A separable force with a repulsive part

(a) An s wave u(r), with u(0) = 0, has the energy ∫u′² − g(∫Au)² + h(∫Bu)², where A = e^(−r/2), B = e^(−4r), g = 4 and h = 6. Enclose its lowest energy E₀.
(b) As in (a), with g = 36.
(c) As in (a), with g = 60.

Bounds are rounded outwards (lower ones down, upper ones up), and the test's values are rounded towards 1. Gaps and percentages come from the rounded numbers as printed.

(a) Dropping both positive terms, E₀ ≥ −g∫A² = −4(1) = −4. To keep the kinetic energy, let [·, ·] be the form of the inverse of κ² − d²/dr², so that [e^(−ar), e^(−br)] = 1/((a + b)(a + κ)(b + κ)). By Cauchy–Schwarz, E₀ ≥ −κ² exactly when g([A, A] − [A, B]²/(1/h + [B, B])) ≤ 1.

Without the repulsion, κ = 5/3 passes, as g[A, A] = 4(36/169) = 144/169 ≤ 1. So E₀ ≥ −25/9.

At κ = 3/2, [A, A] = 1/4, [A, B] = 2/99 and [B, B] = 1/242. The test gives 4(1/4 − (2/99)²/(62/363)) ≤ 0.9905, so E₀ ≥ −9/4.

At κ = 7/5, [A, A] = 100/361, [A, B] = 100/4617 and [B, B] = 25/5832. The test gives 4(100/361 − (100/4617)²/(997/5832)) ≥ 1.097, so E₀ < −49/25.

So −2.250 ≤ E₀ ≤ −1.960, a gap of 13% of the binding energy. Numerically (uncertified) E₀ ≈ −2.2213. On the same scale the lower bounds −4.000, −2.778 and −2.250 miss it by 80%, 25% and 1.3%, and the upper by 12%.

(b) Dropping both positive terms, E₀ ≥ −g∫A² = −36(1) = −36.

Without the repulsion, κ = 6 passes, as g[A, A] = 36(4/169) = 144/169 ≤ 1. So E₀ ≥ −36.

At κ = 11/2, [A, A] = 1/36, [A, B] = 2/513 and [B, B] = 1/722. The test gives 36(1/36 − (2/513)²/(182/1083)) ≤ 0.9968, so E₀ ≥ −121/4.

At κ = 16/3, [A, A] = 36/1225, [A, B] = 1/245 and [B, B] = 9/6272. The test gives 36(36/1225 − (1/245)²/(3163/18816)) ≥ 1.054, so E₀ < −256/9.

So −30.25 ≤ E₀ ≤ −28.44, a gap of 6.0% of the binding energy. Numerically (uncertified) E₀ ≈ −30.142. On the same scale the lower bounds −36.00, −36.00 and −30.25 miss it by 19%, 19% and 0.36%, and the upper by 5.6%.

(c) Dropping both positive terms, E₀ ≥ −g∫A² = −60(1) = −60.

Without the repulsion, κ = 8 passes, as g[A, A] = 60(4/289) = 240/289 ≤ 1. So E₀ ≥ −64.

At κ = 15/2, [A, A] = 1/64, [A, B] = 1/414 and [B, B] = 1/1058. The test gives 60(1/64 − (1/414)²/(266/1587)) ≤ 0.936, so E₀ ≥ −225/4.

At κ = 7, [A, A] = 4/225, [A, B] = 4/1485 and [B, B] = 1/968. The test gives 60(4/225 − (4/1485)²/(487/2904)) ≥ 1.064, so E₀ < −49.

So −56.3 ≤ E₀ ≤ −49.0, a gap of 14% of the binding energy. Numerically (uncertified) E₀ ≈ −52.37. On the same scale the lower bounds −60.0, −64.0 and −56.3 miss it by 15%, 22% and 7.5%, and the upper by 6.4%.